Bounds on BHe₂⁷⁺ (isosceles triangle with apex angle 120°, R = 0.8 bohr) carried over from other molecules

Two electrons move in the continuum around fixed nuclei: He(1) and He(2) are each a distance R from B, at an angle of 120°, where R = 0.8. In atomic units Ĥ = h₁ + h₂ + 1/r₁₂, with h = −∇²/2 − 2/r_He(1) − 5/r_B − 2/r_He(2). Energies omit the nuclear repulsion, 2·10/0.8 + 4/1.3856 ≈ 27.887. The point group is C2v, with He(1) at (0, 0.69, −0.22), B at (0, 0, 0.18) and He(2) at (0, −0.69, −0.22). How well do certified results for other charges and sizes bound the energy E of its lowest singlet and triplet, with no new integral?

Bounds are rounded outwards (lower ones down, upper ones up), with L/κ and its weighted sum rounded down and the cost of missing charge up. Percentages come from the printed numbers.

Let another molecule have the certified lower bound L, and fit on some of these centres when enlarged κ times. Scaling gives κT − ΣZ/r + 1/r₁₂ ≥ L/κ with its charges Z, where T is the kinetic energy. Averaging over equivalent placings shares those charges out. From a library of solved molecules of comparable charge and size, a linear program picks some, with weights w that use no more repulsion than Ĥ has (Σw ≤ 1), and leave a share t = 1 − Σwκ ≥ 0 of T. If charges totalling z are missing once w is rounded down, they and tT are bounded like a hydrogenic atom, which costs z²/t for singlets and 5z²/(8t) for triplets. Then E is at least Σ wL/κ less that cost. Each row names a molecule, its charges and the centres that it is put on, and κ is the first two centres' distance here over that in the molecule (rounded up if irrational).

singlets of diatomics | L | κ | Z at He(1) | Z at B | L/κ | w
LiHe³⁺ (3, 2) on B, He(1) | −10.109 | 0.8/1.5 = 8/15 | 1 | 3 | −18.955 | 1/3
Be₂⁶⁺ (4, 4) on He(1), B | −23.854 | 0.8/1 = 0.8 | 2 | 4 | −29.818 | 0.25
CB⁹⁺ (6, 5) on B, He(1) | −51.191 | 0.8/0.6 = 4/3 | 2.5 | 6 | −38.394 | 1/6
OC¹²⁺ (8, 6) on B, He(1) | −84.816 | 0.8/0.5 = 1.6 | 3 | 8 | −53.010 | 0.25
weighted sum |  | 1 | 2 | 5 | −33.4244 | 1

No charge is missing, so E ≥ −33.4244.

singlets of up to three centres | L | κ | Z at He(1) | Z at B | L/κ | w
BeHe₂⁶⁺ (2, 4, 2) on He(1), B, He(2) | −21.790 | 0.8/1 = 0.8 | 2 | 4 | −27.238 | 0.841
NeB¹³⁺ (10, 5) on B, He(1) | −119.619 | 0.8/0.4 = 2 | 2.5 | 10 | −59.810 | 0.105
NHe⁷⁺ (7, 2) on B, He(1) | −51.528 | 0.8/0.6 = 4/3 | 1 | 7 | −38.646 | 0.052
weighted sum |  | 7141/7500 | 1.9965 | 4.778 | −31.1968 | 0.998

With z = 2·0.0035 + 0.222 and t = 359/7500, E ≥ −31.1968 − 1.0956 = −32.2924. From above, the library's best singlet trial function for this shape, that of BeHe₂⁶⁺ (2, 4, 2) on He(1), B, He(2), with κ = 0.8, has T ≤ 13.446, 1/r₁₂ ≤ 2.149 and Σ1/r ≥ 2.088 at He(1)/He(2) and 7.257 at B, so E ≤ 13.446/0.8² + (2.149 − 4·2.088 − 5·7.257)/0.8 ≤ −32.100.

triplets of diatomics | L | κ | Z at He(1) | Z at B | L/κ | w
LiHe³⁺ (3, 2) on B, He(1) | −9.062 | 0.8/1.5 = 8/15 | 1 | 3 | −16.992 | 0.541
Be₂⁶⁺ (4, 4) on He(1), B | −22.842 | 0.8/1 = 0.8 | 2 | 4 | −28.553 | 0.02
N₂¹²⁺ (7, 7) on He(1), He(2) | −62.065 | 1.385641/1 ≈ 1.38565 | 7 | 0 | −44.792 | 0.026
OC¹²⁺ (8, 6) on B, He(1) | −74.797 | 0.8/0.5 = 1.6 | 3 | 8 | −46.749 | 0.411
weighted sum |  | 29944807/30000000 | 1.996 | 4.991 | −30.1422 | 0.998

With z = 2·0.004 + 0.009 and t = 55193/30000000, E ≥ −30.1422 − 0.0982 = −30.2404.

triplets of up to three centres | L | κ | Z at He(1) | Z at B | L/κ | w
BeHe₂⁶⁺ (2, 4, 2) on He(1), B, He(2) | −17.874 | 0.8/1 = 0.8 | 2 | 4 | −22.343 | 1
weighted sum |  | 0.8 | 2 | 4 | −22.3430 | 1

With z = 1 and t = 0.2, E ≥ −22.3430 − 3.1250 = −25.4680. From above, the library's best triplet trial function for this shape, that of BeHe₂⁶⁺ (2, 4, 2) on He(1), B, He(2), with κ = 0.8, has T ≤ 11.272, 1/r₁₂ ≤ 0.989 and Σ1/r ≥ 2.535 at He(1)/He(2) and 4.997 at B, so E ≤ 11.272/0.8² + (0.989 − 4·2.535 − 5·4.997)/0.8 ≤ −25.057.

Solving this system directly shows the losses. In brackets is each bound's distance from the direct upper bound, relative to the ionization energy (the ion's ground energy, from a separate trial function, less this level's upper bound: −17.544 + 32.140 = 14.596 for ¹A₁, −17.544 + 25.157 = 7.613 for ³B₂):

spin | direct enclosure | direct, without electron repulsion | carried lower bounds | carried upper bound
singlet | [−32.1410394, −32.1409812] | −35.094 (20%) | −33.4244 (8.8%), −32.2924 (1.0%) | −32.100 (0.28%)
triplet | [−25.1571690, −25.1570814] | −26.428 (17%) | −30.2404 (67%), −25.4680 (4.1%) | −25.057 (1.3%)

The carried bounds alone put the triplet at least 6.6320 above the singlet.